Sums of squares for the gap of a 6-state chain with a matrix-product ground state

On an infinite chain with the states |0⟩, |1⟩, |2⟩, |3⟩, |4⟩, |5⟩, Ω has amplitudes ⋯A(s₁)A(s₂)⋯, where
A(0) = [[0,0,0], [3,0,0], [0,2,0]]
A(1) = [[0,2,0], [0,0,0], [0,0,0]]
A(2) = [[2,0,0], [0,−1,0], [0,0,−2]]
A(3) = [[1,0,0], [0,−1,0], [0,0,2]]
A(4) = [[0,0,0], [0,0,0], [1,0,0]]
A(5) = [[0,0,3], [0,0,0], [0,0,0]]
In H = Σhᵢ, each h projects 2 adjacent sites on the kernel of their density matrix in Ω. Bound the bulk gap Δ.

All bounds are rounded outwards (lower ones down, upper ones up). The percentage width comes from the printed bounds, as does the percentage after “at least”, which is rounded down.

The entries of A(s₁)A(s₂) give the 2-site states that occur in Ω:
(1,1): 6|10⟩ + 4|22⟩ + 2|23⟩ + 2|32⟩ + |33⟩ + 3|54⟩
(1,2): −2|12⟩ − 2|13⟩ + 4|21⟩ + 2|31⟩ + 6|50⟩
(1,3): 6|25⟩ + 3|35⟩ − 6|52⟩ + 6|53⟩
(2,1): 6|02⟩ + 3|03⟩ − 3|20⟩ − 3|30⟩
(2,2): 6|01⟩ + |22⟩ + |23⟩ + |32⟩ + |33⟩
(2,3): 9|05⟩
(3,1): 6|00⟩ − 2|24⟩ + 2|34⟩ + 2|42⟩ + |43⟩
(3,2): −2|02⟩ − 2|03⟩ − 4|20⟩ + 4|30⟩ + 2|41⟩
(3,3): 4|22⟩ − 4|23⟩ − 4|32⟩ + 4|33⟩ + 3|45⟩
They span 9 of 36 dimensions. Products of length 2 span all 3×3 matrices and 3 sites have exactly 9 zero-energy states. So on any longer stretch those differ only by their end indices, and Ω is the infinite chain's only one. The range of h, split into the parts P that it does not mix, is the orthogonal complement, spanned by these vectors:
P₁: |04⟩; |11⟩; |14⟩; |15⟩; |40⟩; |44⟩; |51⟩; |55⟩
P₂: |24⟩ + |34⟩; |24⟩ + |42⟩; |00⟩ + |24⟩ − |34⟩ − |42⟩; |24⟩ + 2|43⟩
P₃: |23⟩ − |32⟩; |22⟩ − |33⟩ − |54⟩; |10⟩ − |22⟩ + |33⟩ − |54⟩; |01⟩ + 2|10⟩ − |22⟩ − 2|23⟩ − |32⟩ − 2|33⟩; |22⟩ − 2|23⟩ − |32⟩ + 2|33⟩ − 8|45⟩
P₄: |03⟩ + |30⟩ − |41⟩; |02⟩ + |20⟩ + |30⟩ + |41⟩; |02⟩ − 2|03⟩ − |41⟩
P₅: |12⟩ − |13⟩; |12⟩ + |31⟩; |12⟩ − |21⟩ + |50⟩; |13⟩ + |21⟩ − |31⟩
P₆: |25⟩ + |52⟩; |25⟩ − |53⟩; |25⟩ − 2|35⟩

The transfer map E(X) = ΣA(s)XA(s)ᵀ is [[5,4,9], [9,2,0], [1,4,8]] on X₁₁,X₂₂,X₃₃, [[−3,0], [6,0]] on X₁₂,X₂₃ (likewise transposed) and −2 on X₁₃ (likewise transposed). From (x + 3)²(x + 2)²x²(x − 14)(x² − x + 7) = 0 its top eigenvalue is λ = 14, with left eigenvector L = diag(6, 5, 9) and right R = diag(12, 9, 8). The next in modulus is −3, so the correlation length is 0.649.

One site has density matrix [[96,0,0,0,0,0], [0,24,0,0,0,0], [0,0,69,−11,0,0], [0,0,−11,45,0,0], [0,0,0,0,12,0], [0,0,0,0,0,48]]/294. A single mode Σₓe^(ikx)(Oₓ − ⟨O⟩)Ω is orthogonal to Ω, so Δ is at most its energy f/S, where f and S are the Fourier sums over all x of ⟨O₀†HOₓ⟩ and of the connected Cₓ = ⟨O₀†Oₓ⟩. Cₓ and S come from unrounded values. The 9 best distinct bounds from the |s⟩⟨t|, with k the best multiple of π/2 or π/3 for each O:
O | ⟨O⟩ | C₀, C₁, C₂ | f | k | S | Δ ≤
|0⟩⟨0| | 16/49 | 528/2401, −4/2401, −125/4802 | 0.1722 + 0.005957 cos k | π/2 | 0.2736 | 0.630
|0⟩⟨1| | 0 | 4/49, 0, 0 | 0.0579 − (71/5831) cos k | 0 | 4/49 | 0.561
|0⟩⟨2| | 0 | 23/98, −4/343, −57/2401 | 0.18045 + 0.032741 cos k | 2π/3 | 0.28102 | 0.584
|0⟩⟨3| | 0 | 15/98, −11/343, 87/4802 | 0.1358 + 0.001697 cos k | π | 0.2633 | 0.510
|0⟩⟨4| | 0 | 2/49, 0, 0 | 0.01635 + (24/5831) cos k | π | 2/49 | 0.300
|1⟩⟨1| | 4/49 | 180/2401, −16/2401, 20/2401 | 0.0741 − (5/686) cos k | π | 0.103 | 0.791
|2⟩⟨1| | 0 | 4/49, −4/343, 6/2401 | 0.0720 − 0.0129 cos k | π | 60/539 | 0.763
|2⟩⟨3| | −11/294 | 0.152, 0.0387, 0.0114 | 0.1700 + 0.01339 cos k | 0 | 0.2498 | 0.735
|5⟩⟨5| | 8/49 | 328/2401, −64/2401, −46/2401 | 0.125 − (320/4459) cos k | π/3 | 0.129 | 0.691
Optimizing a plane wave of one tensor B that replaces the A's on 1, 2 sites (45, 270 parameters, 0.3 s) gives Δ ≤ 0.140, 0.118 at k = π.

Lower bounds. Let εₘ be the least nonzero level of m consecutive terms with open ends. Terms more than 1 apart commute, so their products are ≥ 0, and ‖h‖ ≤ 1. Squaring the block and adding its translates, as Knabe did, then gives Δ ≥ (mεₘ − 1)/(m − 1), which no length below makes positive. More flexibly, a semidefinite program makes Σᵢⱼhᵢhⱼ/(m − |i − j|) − γΣhᵢ/m + Y⊗1 − 1⊗Y ≥ 0 on the block, where Y acts on the excited states of m − 1 terms, within each class of strings that they connect. Over all translates Y cancels and only distant products are missing, so H² ≥ γH and Δ ≥ γ.
m | largest matrix | εₘ ≥ | unknowns in Y | γ | seconds
2 | 37 | 0.0629 | 55 | fails (≈ −0.34) | 0.1
3 | 192 | 0.0742 | 2284 | 0.102 | 10

What mattered at m = 3. Each version of that inequality is limited by a worst block state (uncertified), whose products at distance 0, 1, … add up to about the best γ, in units of its energy. With Y = 0 it has 44, 52, 4% of its energy on successive terms, whereas Y forces equal shares.
version | % of its energy in the leading parts of h | products by distance | γ
Y = 0 | P₄: 43, P₁: 24, P₃: 18, P₅: 9, the rest: 6 | 1.000, −1.375, 0.045 | none
no products beyond distance 1 | P₄: 27, P₂: 22, P₁: 21, P₅: 13, the rest: 17 | 1.000, −1.170 | none
full | P₁: 28, P₅: 24, P₄: 24, P₃: 12, the rest: 12 | 1.000, −1.014, 0.117 | 0.102
The best trial state puts 29, 3, 12, 22, 26, 8% of its energy in P₁, P₂, P₃, P₄, P₅, P₆.

So 0.102 ≤ Δ ≤ 0.118, a width of 14% of the upper bound. The level ε₃ ≤ 0.0743, with 28, 56, 16% of its energy on successive terms, lies at least 27% below Δ: the ends put it inside the bulk gap. A ring of 5 sites has gap 0.134 (uncertified), but these bounds are for the infinite chain.